A four-state model of the C6–C9 π bond order in tetracyanoethylene, bounded by hand

Tetracyanoethylene, C₆N₄, has the SMILES N#CC(C#N)=C(C#N)C#N, whose order numbers its heavy atoms. It is held planar, with these (y, z) in Å and their images under y → −y and z → −z: N1 (−2.06, −2.20), C2 (−1.43, −1.22), C3 (−0.69, 0). Take the Coulomb Hamiltonian Ĥ of 8 of its 10 valence π electrons (56 electrons in all are frozen) in 8 orbitals: π₂² π₃² π₄² π₅² of Hartree–Fock (RHF) in cc-pVDZ, and the lowest 4 of the 5 virtual π combinations closest to the STO-3G space. A is the C6–C9 π bond order, ½(u†v + v†u) summed over spin, for their atomic p_x orbitals u and v, averaged over its D₂h images. Atomic orbitals are the valence STO-3G functions, projected on all valence π orbitals, inactive ones included, and Löwdin-orthogonalized.

Keep only the RHF determinant Φ and the normalized parts π₅² → π₆² of ĤΦ, π₂ → π₆ of AΦ and π₂ π₅ → π₆ π₉ of ĤΦ. In that order, rounding defines a finite model. With rows separated by semicolons, the energy above Φ's, in 0.01 Eh, is
H = [0, 6, 0, 6; 6, 47, 4, −7; 0, 4, 41, 4; 6, −7, 4, 96],
and A = 0.2872 + 0.01B, with
B = [0, 0, 15, 0; 0, 29, 0, 0; 15, 0, 0, −13; 0, 0, −13, 0].
Enclose ⟨B⟩ in the lowest eigenvector ψ of H, whose eigenvalue is E₀. Bounds are rounded outwards.

The bounds on s² and 2sΔ, and the second proof's energy U, are rounded up before they are used. Widths and the percentage come from the printed numbers.

Without its first row and column, H has Gershgorin discs that start at 47 − 4 − 7 = 36, 41 − 4 − 4 = 33 and 96 − 7 − 4 = 85. By interlacing, its second eigenvalue is at least β = 33. The discs of B give −28 ≤ B ≤ 29. A trial vector with mean energy U and variance σ² is within an angle of ψ whose sine s obeys s² ≤ σ²/(σ² + (β − U)²). If B has mean b and variance Δ² in it, splitting ψ along and across it gives b − 2sΔ − s²(b + 28) ≤ ⟨B⟩ ≤ b + 2sΔ + s²(29 − b).

Φ itself has U = b = 0, σ² = 6² + 6² = 72 and Δ² = 15² = 225. So s² ≤ 72/(72 + 33²) ≈ 0.0621, 2sΔ ≤ 7.48, and ⟨B⟩ lies in [−10, 10].

First-order perturbation theory gives (1, −6/47, 0/41, −6/96), and 20 times that rounds to v = (20, −3, 0, −1). Then v·v = 410, Hv = (−24, −14, −16, 45) and Bv = (0, −87, 313, 0), so U = −483/410 ≈ −1.17805, σ² = 3053/410 − U² ≈ 6.0585, b = 261/410 ≈ 0.637 and Δ² = 105538/410 − b² ≈ 257.0. So s² ≤ 6.0585/(6.0585 + 34.178²) ≈ 0.00516, 2sΔ ≤ 2.31, and ⟨B⟩ lies in [−1.9, 3.1].

Correcting each entry but the first by its residual over H_ii − U gives (20, −3 + 17.5/48.2, 16/42.2, −1 − 43.8/97.2), and 5 times that rounds to v = (100, −13, 2, −7). Then v·v = 10222, Hv = (−120, 46, 2, 27) and Bv = (30, −377, 1591, −26), so U = −12783/10222 ≈ −1.250538, σ² = 17249/10222 − U² ≈ 0.12359, b = 11265/10222 ≈ 1.102 and Δ² = 2674986/10222 − b² ≈ 260.5. So s² ≤ 0.12359/(0.12359 + 34.251²) ≈ 0.000106, 2sΔ ≤ 0.333, and ⟨B⟩ lies in [0.76, 1.44].

A second proof needs no gap. If H + λB − L is positive, its mean in ψ gives λ⟨B⟩ ≥ L − E₀ ≥ L − U, with U = −1.2505 from the last v. Each L is just under the lowest eigenvalue of H + λB, found numerically, at the best of 12 round λ of each sign. For λ = 0.02 and L = −1.2327 that matrix is [1.2327, 6, 0.3, 6; 6, 48.8127, 4, −7; 0.3, 4, 42.2327, 3.74; 6, −7, 3.74, 97.2327]. Eliminating from the last row up, exactly but shown rounded, leaves [0.86245, 6.43195, 0.06921; 6.43195, 48.30875, 4.26925; 0.06921, 4.26925, 42.08884], then [0.86234, 6.42493; 6.42493, 47.87571], and finally 0.86234 − 6.42493²/47.87571 ≈ 0.0001. All pivots are positive, so ⟨B⟩ ≥ (−1.2327 + 1.2505)/0.02 = 0.89.

For λ = −0.02 and L = −1.2784 that matrix is [1.2784, 6, −0.3, 6; 6, 47.6984, 4, −7; −0.3, 4, 42.2784, 4.26; 6, −7, 4.26, 97.2784]. Eliminating from the last row up, exactly but shown rounded, leaves [0.90833, 6.43175, −0.56275; 6.43175, 47.19469, 4.30654; −0.56275, 4.30654, 42.09185], then [0.9008, 6.48933; 6.48933, 46.75408], and finally 0.9008 − 6.48933²/46.75408 ≈ 0.0001. All pivots are positive, so ⟨B⟩ ≤ (−1.2784 + 1.2505)/(−0.02) = 1.395.

The second proof's interval is 1.3 times narrower than the first proof's best. Together they put ⟨B⟩ in [0.89, 1.395], and this model's ⟨A⟩ in [0.2961, 0.30115]. Diagonalization (uncertified) gives E₀ = −1.2528, a second eigenvalue of 38.5 against β = 33, and ⟨B⟩ = 1.143, of whose size the width is 44%. With all ¹Ag states of these orbitals, ⟨A⟩ would be 0.306; the bounds cover neither the truncation nor the rounding.